Ground-state bootstrap of a circuit of four Josephson junctions on three islands

Superconducting islands 1, 2 and 3 and the ground, 0, are joined by the junctions 1–0 (area 0.5), 1–2, 1–3 and 2–0 (area 0.5). A junction of the default area, 1, has capacitance C and Josephson energy 4, in units of e²/2C. A further capacitance C joins each of 1–2 and 2–3. H = 4nᵀc⁻¹n + V, where c is the capacitance matrix in units of C, nⱼ = −i ∂/∂φⱼ counts Cooper pairs, with no cut-off, and
  V = −2 cos φ₁ − 2 cos φ₂ − 4 cos(φ₁ − φ₃) − 4 cos(φ₁ − φ₂).
Bound the ground energy E₀ on both sides.

Bounds, including derived ones, are rounded outwards (lower ones down, upper ones up). Gaps and growth factors come from the printed numbers.

Here c = [3.5, −2, −1; −2, 3.5, −1; −1, −1, 2], so the charging energy is (48n₁² + 80n₁n₂ + 88n₁n₃ + 48n₂² + 88n₂n₃ + 66n₃²)/11. The ground state is invariant under (φ₁, φ₂, φ₃) → (−φ₁, −φ₂, −φ₃). For an angle θ, write i[H, θ] = 2κm with [θ, m] = i, and V′ = i[m, V]. The stationarity of m sin tθ is the recursion 2κt⟨m cos tθ m⟩ = ⟨V′ sin tθ⟩ − ½κt³⟨cos tθ⟩. For instance, at t = 1:
  θ = φ₁: κ = 48/11, m = (12n₁ + 10n₂ + 11n₃)/12, V′ = (6 sin φ₁ + 5 sin φ₂ + sin(φ₁ − φ₃) + 2 sin(φ₁ − φ₂))/3
    ⟨m cos θ m⟩ = (66 − 144⟨cos φ₁⟩ + 22⟨cos φ₂⟩ + 11⟨cos φ₃⟩ − 66⟨cos 2φ₁⟩ − 55⟨cos(φ₁ + φ₂)⟩ + 55⟨cos(φ₁ − φ₂)⟩ − 11⟨cos(2φ₁ − φ₃)⟩ − 22⟨cos(2φ₁ − φ₂)⟩)/576
  θ = φ₁ − φ₃: κ = 26/11, m = (2n₁ − 2n₂ − 11n₃)/13, V′ = (4 sin φ₁ − 4 sin φ₂ + 52 sin(φ₁ − φ₃) + 16 sin(φ₁ − φ₂))/13
    ⟨m cos θ m⟩ = (286 + 22⟨cos φ₃⟩ − 169⟨cos(φ₁ − φ₃)⟩ + 88⟨cos(φ₂ − φ₃)⟩ − 22⟨cos(2φ₁ − φ₃)⟩ + 22⟨cos(φ₁ + φ₂ − φ₃)⟩ − 22⟨cos(φ₁ − φ₂ − φ₃)⟩ − 286⟨cos(2φ₁ − 2φ₃)⟩ − 88⟨cos(2φ₁ − φ₂ − φ₃)⟩)/676

For a real periodic F, H is the local energy ε = (H exp F)/exp F plus a positive form in the operators ∂ⱼ − ∂ⱼF. Take
  F = 0.3 cos φ₁ + 0.3 cos φ₂ + 0.7 cos(φ₁ − φ₃) + 0.9 cos(φ₁ − φ₂)
  ∂₁F = −0.3 sin φ₁ − 0.7 sin(φ₁ − φ₃) − 0.9 sin(φ₁ − φ₂)
  ∂₂F = −0.3 sin φ₂ + 0.9 sin(φ₁ − φ₂)
  ∂₃F = 0.7 sin(φ₁ − φ₃)
  ε = (−1717 − 976 cos φ₁ − 976 cos φ₂ − 84 cos φ₃ + 216 cos 2φ₁ + 360 cos(φ₁ + φ₂) − 2580 cos(φ₁ − φ₃) − 3320 cos(φ₁ − φ₂) + 216 cos 2φ₂ − 504 cos(φ₂ − φ₃) + 84 cos(2φ₁ − φ₃) + 216 cos(2φ₁ − φ₂) − 84 cos(φ₁ + φ₂ − φ₃) + 84 cos(φ₁ − φ₂ − φ₃) + 216 cos(φ₁ − 2φ₂) + 637 cos(2φ₁ − 2φ₃) + 504 cos(2φ₁ − φ₂ − φ₃) + 648 cos(2φ₁ − 2φ₂))/1100
A sum of squares proves ε ≥ −7, so E₀ ≥ −7.

At level L, an operator O combines products of up to L of V's exponentials, and of up to L − 1 with one nⱼ. Every state has ⟨O†O⟩ ≥ 0, and the ground state is stationary and has ⟨O†[H, O]⟩ ≥ 0 too. The least and greatest ⟨H⟩ that they allow bound E₀, by exactly checked semidefinite duals. The gap is from the lower bound to the best trial energy, relative to the energy gained from V, −E₀ ≈ 5.83.

L | operators | lower, from ⟨O†O⟩ alone | lower | upper | gap | seconds
1 | 12 | −6.59 | −6.37 | none | 0.092 | 0.09
2 | 62 | −5.906 | −5.8443 | −4.15 | 0.0016 | 5

Trial states give E₀ ≤ −2.43 (a product state) and E₀ ≤ −5.8347 (all |nⱼ| ≤ 9). With constraints left out at level 2:

restriction | lower | distance from the best trial energy grows by
no exponential multiplies an nⱼ | −5.98 | ×15
only multiples of one term's angle | −5.849 | ×1.5
⟨O†[H, O]⟩ ≥ 0 only at level 1, stationarity kept | −5.902 | ×7.0
no product of two exponentials | −5.94 | ×11
no new operator uses φ₁ | −5.859 | ×2.5

The constraints bound other means too. The last two columns are uncertified.

mean of | certified at level 2, with ⟨H⟩ ≤ the trial energy | an optimum of ⟨O†O⟩ ≥ 0 at level 1 | product state
cos φ₁ | [0.551, 0.594] | 0.61 | 0.68
cos(φ₁ − φ₂) | [0.8022, 0.8090] | 0.81 | 0.43
cos(φ₁ − φ₃) | [0.717, 0.737] | 0.74 | 0.27
cos φ₂ | [0.551, 0.594] | 0.61 | 0.63
n₁² | [0.855, 0.887] | 0.69 | 0.32
n₁n₂ | [−0.460, −0.439] | −0.37 | 0 within 10⁻⁴
n₃² | [0.385, 0.424] | 0.31 | 0.083

O = 0.6 sin(φ₁ − φ₃) − sin(φ₁ − φ₂) has zero mean, ⟨O[H, O]⟩ ≤ 1.081 and ⟨O²⟩ ≥ 0.336, so E₁ − E₀ ≤ 3.218 (diagonalization gives 2.744). With a flux phase of π on junction 1–2 instead, level 2 and a trial state put E₀ in [−4.5851, −4.5755], higher by at least 1.24. Second-order perturbation theory gives −9.80, which is provably too low. The harmonic approximation min V + ½Σω, with min V ≈ −12 and ω ≈ 3.14, 4.86, 5.66, gives −5.17, which is provably too high.